18 + 10 unequal charges on the sphere S² with the Yukawa repulsion exp(−2r)/r

28 classical particles lie on the unit sphere in ℝ³: 18 of kind A with charge q = 1 and 10 of kind B with charge q = 3. A pair at chord distance r has the energy qq′ times exp(−2r)/r. Enclose the lowest total energy E₀.

Bounds are rounded outwards (lower ones down, upper ones up). Unless stated otherwise, gaps come from the printed bounds, and shares of the gap are rounded so that they add up.

Write exp(−2r)/r as f(t), with t = x·y = 1 − r²/2. The zonal polynomials of S² are P₁ = t, P₂ = (3t² − 1)/2, P₃ = (5t³ − 3t)/2, P₄ = (35t⁴ − 30t² + 3)/8, … By the addition theorem, Σ_ij z_i z_j P_k(t_ij) ≥ 0 for any weights z.

First take z = q. Then any h = Σ c_k P_k ≤ f with c₁, c₂, … ≥ 0 gives E₀ ≥ [2304c₀ − 108h(1)]/2, as Σq = 48 and Σq² = 108. That is the Delsarte–Yudin problem for M = 64/3 ≈ 21.333 equal particles. If their low multipoles vanished, a particle's partners would have Σ t^j = M⟨t^j⟩ − 1, with the uniform average ⟨t^j⟩, that is −1, 6.1111, −1, 3.2667, −1, 2.0476, … The best h of degree m touches f at the nodes t of their Gauss or Radau rule, with weights w, and proves 54 Σ w f. The table skips some m, and uses the unrounded t and w.
m | t (w) | f(t) | lower bound
1 | −0.049 (20.33) | 0.03809 | 41.8
2 | −1 (5.04), 0.264 (15.29) | 0.009158, 0.07288 | 62.6
3 | −0.604 (10.01), 0.488 (10.33) | 0.01553, 0.1307 | 81.2
4 | −1 (2.19), −0.342 (10.17), 0.585 (7.97) | 0.009158, 0.02306, 0.1776 | 90.2
5 | −0.797 (5.34), −0.094 (8.71), 0.648 (6.29) | 0.01190, 0.03508, 0.2227 | 95.52
7 | −0.927 (2.13), −0.560 (5.61), 0.061 (7.14), 0.676 (5.45) | 0.01004, 0.01654, 0.04708, 0.2484 | 97.42

A single h touches f at the same t for all pairs, whatever their charges. Instead give pairs of the kinds a and b their own h_ab = c_ab + Σ G_k[a, b] P_k ≤ f. If the matrices G_k are positive semidefinite, each multipole term T_k = ½ Σ_ij q_i q_j G_k[a_i, a_j] P_k(t_ij) is nonnegative, and E is a constant plus Σ_pairs qq′(f − h_ab) + Σ T_k. A certificate of degree 4, checked in interval arithmetic, is
h_AA = 0.1126 + 0.243 P₁ + 0.221 P₂ + 0.157 P₃ + 0.075 P₄
h_AB = 0.1096 + 0.216 P₁ + 0.185 P₂ + 0.115 P₃ + 0.045 P₄
h_BB = 0.1036 + 0.192 P₁ + 0.155 P₂ + 0.085 P₃ + 0.027 P₄
The G_k pass an exact positivity test, with determinants 0, 3.0×10⁻⁵, 0.00012, 0. The constant is qq′c_ab for each pair, less ½q² Σ_k G_k[a, a] for each particle:
E₀ ≥ 153 × 0.1126 + 540 × 0.1096 + 405 × 0.1036 − 9 × 0.696 − 45 × 0.459 = 91.4508.

Semidefinite programs give the best certificates. The middle columns are the dual optimum's nearest shell with at least 0.05 partners, as t (partners), and are uncertified.
degree | A around A | A around B | B around B | lower bound | seconds
1 | 0.003 (17) | −0.039 (18) | −0.082 (9) | 41.9 | 0.07
2 | 0.336 (13.53) | 0.278 (13.01) | 0.217 (6.99) | 62.9 | 0.09
4 | 0.682 (8.26) | 0.602 (5.67) | 0.512 (4.3) | 91.5 | 0.2
6 | 0.8 (4.87) | 0.693 (4.03) | 0.571 (3.39) | 100.39 | 0.3
9 | 0.835 (2.23) | 0.723 (5.21) | 0.568 (2.08) | 102.259 | 0.3
15 | 0.832 (1.81) | 0.73 (5.5) | 0.591 (1.35) | 102.511 | 0.6
24 | 0.832 (1.81) | 0.73 (5.5) | 0.59 (1.35) | 102.512 | 1.4

The best of 800 numerical descents (point group C2) has its nearest pairs in these ranges (up to four in a row).
pairs | t (partners) | energy of all such pairs
A around A | 0.86 to 0.8 (2.44), 0.51 to 0.44 (2.44), 0.33 to 0.29 (0.44), 0.17 to 0.03 (3.11) | 18.635
A around B | 0.75 to 0.67 (4.6), 0.41 to 0.19 (3.2), 0.12 to 0.09 (0.6), −0.003 to −0.22 (3.4) | 56.941
B around B | 0.62 to 0.6 (2), 0.17 to 0.05 (2.8), −0.25 (0.8), −0.41 to −0.51 (1.2) | 27.122
So 102.512 ≤ E₀ ≤ 102.698. Relative to the upper bound, the gap is 5.1% with a single h of degree 7, and with matrices 59% at degree 1, 39% at 2, 11% at 4, 2.2% at 6, 0.43% at 9, 0.18% at 15 and 0.18% at 24.

From unrounded values, the last gap comes from f − h on AB pairs (20%), f − h on AA pairs (15%), T₈ (10%), T₂ (10%) and other terms, each no larger (45% in all). In the degree-24 certificate, the top eigenvectors of G₁, G₂, …, times the charges, weight a B 2.47, 2.25, 1.97, 1.62, 1.22, 0.76, 0.23, −0.37 times as much as an A, against the charge ratio 3.